A rotor, row by row in Fourier space

(a) A particle on a ring has H = p² + V on 2π-periodic functions, with p = −i d/dθ and V = −2 cos θ − (1/2) cos 3θ. Enclose its lowest energy E₀.
(b) As in (a), with H = (p − 1/2)² + V.

Bounds are rounded outwards (lower ones down, upper ones up). Gaps and percentages come from the rounded numbers as printed.

(a) On e^(inθ), H has the diagonal dₙ = n², with −1 at distance 1 and −1/4 at distance 3. For weights wₙ > 0, 2|ab| ≤ ta² + b²/t with t = wₘ/wₙ on each link shows that H ≥ E if (dₙ − E)wₙ ≥ Σ|Hₙₘ|wₘ, summed over m ≠ n, in every row. Start from w = 1 and raise the weights to the least integers that work.

For E = −4/3 the weights are 3, 5, 3 at n = −1, …, 1, and by symmetry half the rows suffice:
  n = 0: (4/3)·5 = 20/3 ≥ (3 + 3) + (1/4)(1 + 1) = 13/2
  n = 1: (7/3)·3 = 7 ≥ (5 + 1) + (1/4)(1 + 1) = 13/2
Further out w = 1, the left side is at least 16/3 and the right at most 5. So E₀ ≥ −4/3 > −1.334.

For E = −7/6 the weights are 2, 4, 14, 25, 14, 4, 2 at n = −3, …, 3, and by symmetry half the rows suffice:
  n = 0: (7/6)·25 = 175/6 ≥ (14 + 14) + (1/4)(2 + 2) = 29
  n = 1: (13/6)·14 = 91/3 ≥ (25 + 4) + (1/4)(4 + 1) = 121/4
  n = 2: (31/6)·4 = 62/3 ≥ (14 + 2) + (1/4)(14 + 1) = 79/4
  n = 3: (61/6)·2 = 61/3 ≥ (4 + 1) + (1/4)(25 + 1) = 23/2
Further out w = 1, the left side is at least 103/6 and the right at most 27/4. So E₀ ≥ −7/6 > −1.167.

The amplitudes 1, 2, 9, 16, 9, 2, 1 from n = −3 give E₀ ≤ [9 + 16 + 81 + 81 + 16 + 9 − 2(2 + 18 + 144 + 144 + 18 + 2) − (1/2)(16 + 18 + 18 + 16)]/(1 + 4 + 81 + 256 + 81 + 4 + 1) = −239/214 < −1.116.

So −1.167 ≤ E₀ ≤ −1.116, a gap of 3.7% of the zero-point energy (1.37). Numerically (uncertified) E₀ ≈ −1.1295. On the same scale the lower bounds −1.334 and −1.167 miss it by 15% and 2.7%, and the upper by 0.99%.

(b) On e^(inθ), H has the diagonal dₙ = (n − 1/2)², with −1 at distance 1 and −1/4 at distance 3.

For E = −4/3 the weights are 2, 5, 5, 2 at n = −1, …, 2, and by symmetry half the rows suffice:
  n = 1: (19/12)·5 = 95/12 ≥ (5 + 2) + (1/4)(1 + 1) = 15/2
  n = 2: (43/12)·2 = 43/6 ≥ (5 + 1) + (1/4)(2 + 1) = 27/4
Further out w = 1, the left side is at least 91/12 and the right at most 9/2. So E₀ ≥ −4/3 > −1.3334.

For E = −7/6 the weights are 2, 7, 19, 19, 7, 2 at n = −2, …, 3, and by symmetry half the rows suffice:
  n = 1: (17/12)·19 = 323/12 ≥ (19 + 7) + (1/4)(2 + 1) = 107/4
  n = 2: (41/12)·7 = 287/12 ≥ (19 + 2) + (1/4)(7 + 1) = 23
  n = 3: (89/12)·2 = 89/6 ≥ (7 + 1) + (1/4)(19 + 1) = 13
Further out w = 1, the left side is at least 161/12 and the right at most 8. So E₀ ≥ −7/6 > −1.1667.

The amplitudes 1, 4, 11, 11, 4, 1 from n = −2 give E₀ ≤ [25/4 + 36 + 121/4 + 121/4 + 36 + 25/4 − 2(4 + 44 + 121 + 44 + 4) − (1/2)(11 + 16 + 11)]/(1 + 16 + 121 + 121 + 16 + 1) = −77/69 < −1.1159.

So −1.1667 ≤ E₀ ≤ −1.1159, a gap of 3.7% of the zero-point energy (1.38). Numerically (uncertified) E₀ ≈ −1.12494. On the same scale the lower bounds −1.3334 and −1.1667 miss it by 15% and 3.0%, and the upper by 0.66%.